Rydberg blockade on a 27-site patch of the kagome lattice, at detuning Δ = 2

27 atoms sit on a triangular grid of spacing 1 (dots are empty):
   .   .   1   .   2   .
 .   3   4   5   6   7   .
   .   8   .   9   .  10
11  12  13  14  15  16  17
  18   .  19   .  20   .
 .  21  22  23  24  25   .
   .  26   .  27   .   .
A radius of 1.9 blockades 78 pairs. No such pair may be doubly excited. In units of half the Rabi frequency, H = −Σ σˣᵢ − Δk on the allowed configurations, where k counts excited atoms and Δ = 2. Bound the lowest energy E₀.

Bounds, including those on Hψ/ψ, ⟨k⟩ and the cliques' levels, are rounded outwards (lower ones down, upper ones up). Widths come from the printed bounds.

Keeping the blockade only inside the cliques {1,3}, {2,6,7}, {4,9,13}, {5,8,14}, {10,16,17}, {11,12,18}, {15,20}, {19,23}, {21,22,26}, {24,25,27} enlarges the space, which can only lower the energy. Each clique is then a superatom whose drive grows as √size, with lowest level −(2 + √(4 + 4×3))/2 = −3 and −(2 + √(4 + 4×2))/2 > −2.733, so E₀ ≥ −7×3 − 3×2.733 = −29.199.

Off-diagonal elements are ≤ 0, so E₀ ≥ min Hψ/ψ for any ψ > 0 (Barta). The N(k) configurations with k excitations leave at most F(k) atoms free to be excited. Take ψ = 1.08ᵏ. Then Hψ/ψ (last column) is lowest for an excited set that leaves the most free:
k | N | such a set | its free atoms | F | −k/1.08 − 2k − 1.08F ≥
0 | 1 | {} | {1…27} | 27 | −29.16
1 | 27 | {2} | {1,3,4,8…27} | 23 | −27.77
2 | 273 | {1,2} | {8…27} | 20 | −27.46
3 | 1333 | {1,2,10} | {8,9,11,12,13,14,18…27} | 16 | −26.06
4 | 3408 | {1,2,9,10} | {8,11,12,18…27} | 13 | −25.75
5 | 4704 | {1,2,8,9,10} | {18…27} | 10 | −25.43
6 | 3524 | {1,2,8,9,10,18} | {19,20,23…27} | 7 | −25.12
7 | 1372 | {1,2,8,9,10,18,26} | {19,20,24,25,27} | 5 | −25.89
8 | 256 | {1,2,8,9,10,18,19,26} | {20,25,27} | 3 | −26.65
9 | 32 | {1,2,8,9,10,18,19,20,26} | {27} | 1 | −27.42
10 | 2 | {1,2,8,9,10,18,19,20,26,27} | {} | 0 | −29.26
So this ψ gives E₀ ≥ −29.26. From above, ψ = 4ᵏ weights the rows by N×16ᵏ, mostly k = 7 (6.2%), k = 8 (18.5%), k = 9 (37.1%) and k = 10 (37.1%). The unrounded weights give ⟨k⟩ ≥ 9.027, so E₀ ≤ −(2 + 2/4)⟨k⟩ ≤ −22.56.

Now let ψ be any function of k. Barta gives E₀ ≥ −26.14 if every ratio r(k) = ψ(k+1)/ψ(k) has F(k)r(k) ≤ 26.14 − 2k − k/r(k−1). Rounding each down:
  r(0) = 26.14/27 → 0.9681
  r(1) = (26.14 − 2 − 1/0.9681)/23 → 1.0046
  r(2) = (26.14 − 4 − 2/1.0046)/20 → 1.0074
  r(3) = (26.14 − 6 − 3/1.0074)/16 → 1.0726
  r(4) = (26.14 − 8 − 4/1.0726)/13 → 1.1085
  r(5) = (26.14 − 10 − 5/1.1085)/10 → 1.1629
  r(6) = (26.14 − 12 − 6/1.1629)/7 → 1.2829
  r(7) = (26.14 − 14 − 7/1.2829)/5 → 1.3367
  r(8) = (26.14 − 16 − 8/1.3367)/3 → 1.385
  r(9) = (26.14 − 18 − 9/1.385)/1 → 1.6418
and finally 26.14 − 20 − 10/1.6418 ≈ 0.049 ≥ 0. This is a tridiagonal eigenproblem with squared off-diagonals (k+1)F(k) = 27, 46, 60, 64, 65, 60, 49, 40, 27, 10. Rayleigh's upper bound replaces F(k) by its mean (k+1)N(k+1)/N(k), giving 27, 2²×273/27 ≈ 40.4, 3²×1333/273 ≈ 43.9, 4²×3408/1333 ≈ 40.9, 5²×4704/3408 ≈ 34.5, 6²×3524/4704 ≈ 27.0, 7²×1372/3524 ≈ 19.1, 8²×256/1372 ≈ 11.9, 9²×32/256 ≈ 10.1, 10²×2/32 ≈ 6.25.

Or each excited atom brings its own factor:
atoms | neighbours | factor | true occupation ≈
2, 11, 17, 26 | 2: {5,6,7} | 1.23 | 0.43
1, 3, 25, 27 | 1: {3,4,5,6} | 1.23 | 0.42
7, 10, 18, 21 | 7: {2,6,9,10,16} | 1.23 | 0.42
4, 24 | 4: {1,3,5,8,9,13} | 0.5 | 0.0002
5, 8, 20, 23 | 5: {1,2,4,6,8,9,14} | 1.23 | 0.42
6, 12, 16, 22 | 6: {1,2,5,7,9,10,15} | 0.5 | 0.0001
9, 13, 15, 19 | 9: {4,5,6,7,13,14,15,16} | 1.23 | 0.43
14 | 14: {5,8,9,13,15,19,20,23} | 0.5 | <0.0001
Of the 14,932 configurations, none is worse than the first of these three:
  {3,5,7,11,13,15,17,21,23,25} excited, none free: −20 − 10/1.23 ≥ −28.131
  none excited, all free: −20×1.23 − 7×0.5 ≥ −28.100
  {4,6,12,14,16,22,24} excited, none free: −14 − 7/0.5 ≥ −28.000
So E₀ ≥ −28.131, against −29.26 with one factor.

Barta's and Rayleigh's bounds, each optimized separately, with parameters counted after symmetry and widths relative to the 4.1819 that driving provably gains below −20:
  ψ(k), from the two tridiagonal eigenvalues (10 parameters): [−26.1376, −22.5910], 85%
  a factor per excited atom (8 parameters): [−28.1156, −23.2659], 116%
  × a function of k (17 parameters, 0.2 s): [−25.8769, −23.2714], 62%
  × a factor per free atom (25 parameters, 0.6 s): [−24.4628, −24.0584], 9.7%
  × pair factors at distance 2 in the blockade graph (61 parameters, 7 s): [−24.2909, −24.1392], 3.6%
  eigenvector (all 14,932 configurations): [−24.1820, −24.1819]

Eigenvectors also give E₀ ≥ −22.0991 at Δ = 1.75 and −26.3286 at 2.25. By concavity in Δ, the ground state's ⟨k⟩ lies between 4(24.1819 − 22.0991) = 8.3312 and 4(26.3286 − 24.1819) = 8.5868.